18 + 7 unequal charges on the sphere S² with the logarithmic repulsion −ln r

25 classical particles lie on the unit sphere in ℝ³: 18 of kind A with charge q = 1 and 7 of kind B with charge q = 3. A pair at chord distance r has the energy qq′ times −ln r. Enclose the lowest total energy E₀.

Bounds are rounded outwards (lower ones down, upper ones up). Unless stated otherwise, gaps come from the printed bounds.

With t = x·y = 1 − r²/2, two unit charges have f(t) = −½ ln(2 − 2t). The zonal polynomials of S² are P₁ = t, P₂ = (3t² − 1)/2, P₃ = (5t³ − 3t)/2, P₄ = (35t⁴ − 30t² + 3)/8, … By the addition theorem, Σ_ij z_i z_j P_k(t_ij) ≥ 0 for any weights z.

First take z = q. Then any h = Σ c_k P_k ≤ f with c₁, c₂, … ≥ 0 gives E₀ ≥ [1521c₀ − 81h(1)]/2, as Σq = 39 and Σq² = 81. That is the Delsarte–Yudin problem for M = 169/9 ≈ 18.778 equal particles. If their low multipoles vanished, a particle's partners would have Σ t^j = M⟨t^j⟩ − 1, with the uniform average ⟨t^j⟩, that is −1, 5.2593, −1, 2.7556, −1, 1.6825, … The best h of degree m touches f at the nodes t of their Gauss or Radau rule, with weights w, and proves 40.5 Σ w f. The table uses the unrounded t and w.
m | t (w) | f(t) | lower bound
1 | −0.056 (17.78) | −0.3739 | −269.3
2 | −1 (4.4), 0.254 (13.38) | −0.6931, −0.2002 | −231.9
3 | −0.609 (8.7), 0.473 (9.08) | −0.5843, −0.02588 | −215.43
4 | −1 (1.89), −0.354 (8.8), 0.566 (7.08) | −0.6931, −0.4979, 0.07045 | −210.49
5 | −0.805 (4.53), −0.123 (7.51), 0.621 (5.74) | −0.6419, −0.4045, 0.1385 | −208.49
6 | −1 (0.86), −0.677 (4.87), −0.036 (6.7), 0.635 (5.35) | −0.6931, −0.6050, −0.3642, 0.1580 | −208.13

A single h touches f at the same t for all pairs, whatever their charges. Instead give pairs of the kinds a and b their own h_ab = c_ab + Σ G_k[a, b] P_k ≤ f. If the matrices G_k are positive semidefinite, each multipole term T_k = ½ Σ_ij q_i q_j G_k[a_i, a_j] P_k(t_ij) is nonnegative, and E is a constant plus Σ_pairs qq′(f − h_ab) + Σ T_k. A certificate of degree 4, checked in interval arithmetic, is
h_AA = −0.23007 + 0.6681 P₁ + 0.2904 P₂ + 0.1422 P₃ + 0.0568 P₄
h_AB = −0.23355 + 0.6444 P₁ + 0.2602 P₂ + 0.1084 P₃ + 0.033 P₄
h_BB = −0.24045 + 0.6216 P₁ + 0.2332 P₂ + 0.0835 P₃ + 0.0192 P₄
The G_k pass an exact positivity test, with determinants 4.0×10⁻⁵, 1.7×10⁻⁵, 0.00012, 1.6×10⁻⁶. The constant is qq′c_ab for each pair, less ½q² Σ_k G_k[a, a] for each particle:
E₀ ≥ 153 × (−0.23007) + 378 × (−0.23355) + 189 × (−0.24045) − 9 × 1.1575 − 31.5 × 0.9575 = −209.50641.

Semidefinite programs give the best certificates. The middle columns are the dual optimum's nearest shell with at least 0.05 partners, as t (partners), and are uncertified.
degree | A around A | A around B | B around B | lower bound | seconds
1 | 0.003 (17) | −0.053 (18) | −0.111 (6) | −269.0 | 0.05
2 | 0.336 (13.52) | 0.257 (12.85) | 0.172 (4.81) | −231.5 | 0.09
4 | 0.68 (7.83) | 0.561 (5.9) | 0.432 (3.25) | −209.47 | 0.2
6 | 0.794 (4.61) | 0.621 (5.15) | 0.447 (2.82) | −206.290 | 0.2
8 | 0.817 (3.23) | 0.653 (5.49) | 0.449 (2.05) | −205.737 | 0.4
13 | 0.82 (3.07) | 0.666 (5.04) | 0.476 (1.79) | −205.5802 | 0.5
22 | 0.82 (2.52) | 0.666 (6.04) | 0.476 (1.06) | −205.5767 | 1.3

The best of 800 numerical descents (point group C2v) has its nearest pairs in these ranges (up to four in a row).
pairs | t (partners) | energy of all such pairs
A around A | 0.82 to 0.78 (2.67), 0.42 to 0.32 (3.33), 0.14 to 0.12 (0.33), 0.05 to −0.18 (4.89) | −41.20826
A around B | 0.69 to 0.63 (6), 0.3 (0.57), 0.22 to 0.14 (2.29), 0.06 (0.57) | −92.29796
B around B | 0.51 (0.86), 0.03 to −0.03 (3.43), −0.47 (0.29), −0.87 (1.14) | −72.01262
So −205.5767 ≤ E₀ ≤ −205.5188. Relative to the correlation energy (the 66.45 saved over random positions), the gap is 3.9% with a single h of degree 6, and with matrices 96% at degree 1, 39% at 2, 5.9% at 4, 1.2% at 6, 0.33% at 8, 0.092% at 13 and 0.087% at 22.

From unrounded values, the last gap comes from f − h on AB pairs (19%), T₄ (18%), T₇ (17%), T₈ (10%) and other terms, each no larger (36% in all). In the degree-22 certificate, the top eigenvectors of G₁, G₂, …, times the charges, weight a B 2.84, 2.53, 2.09, 1.54, 0.9, 0.21, −0.49 times as much as an A, against the charge ratio 3.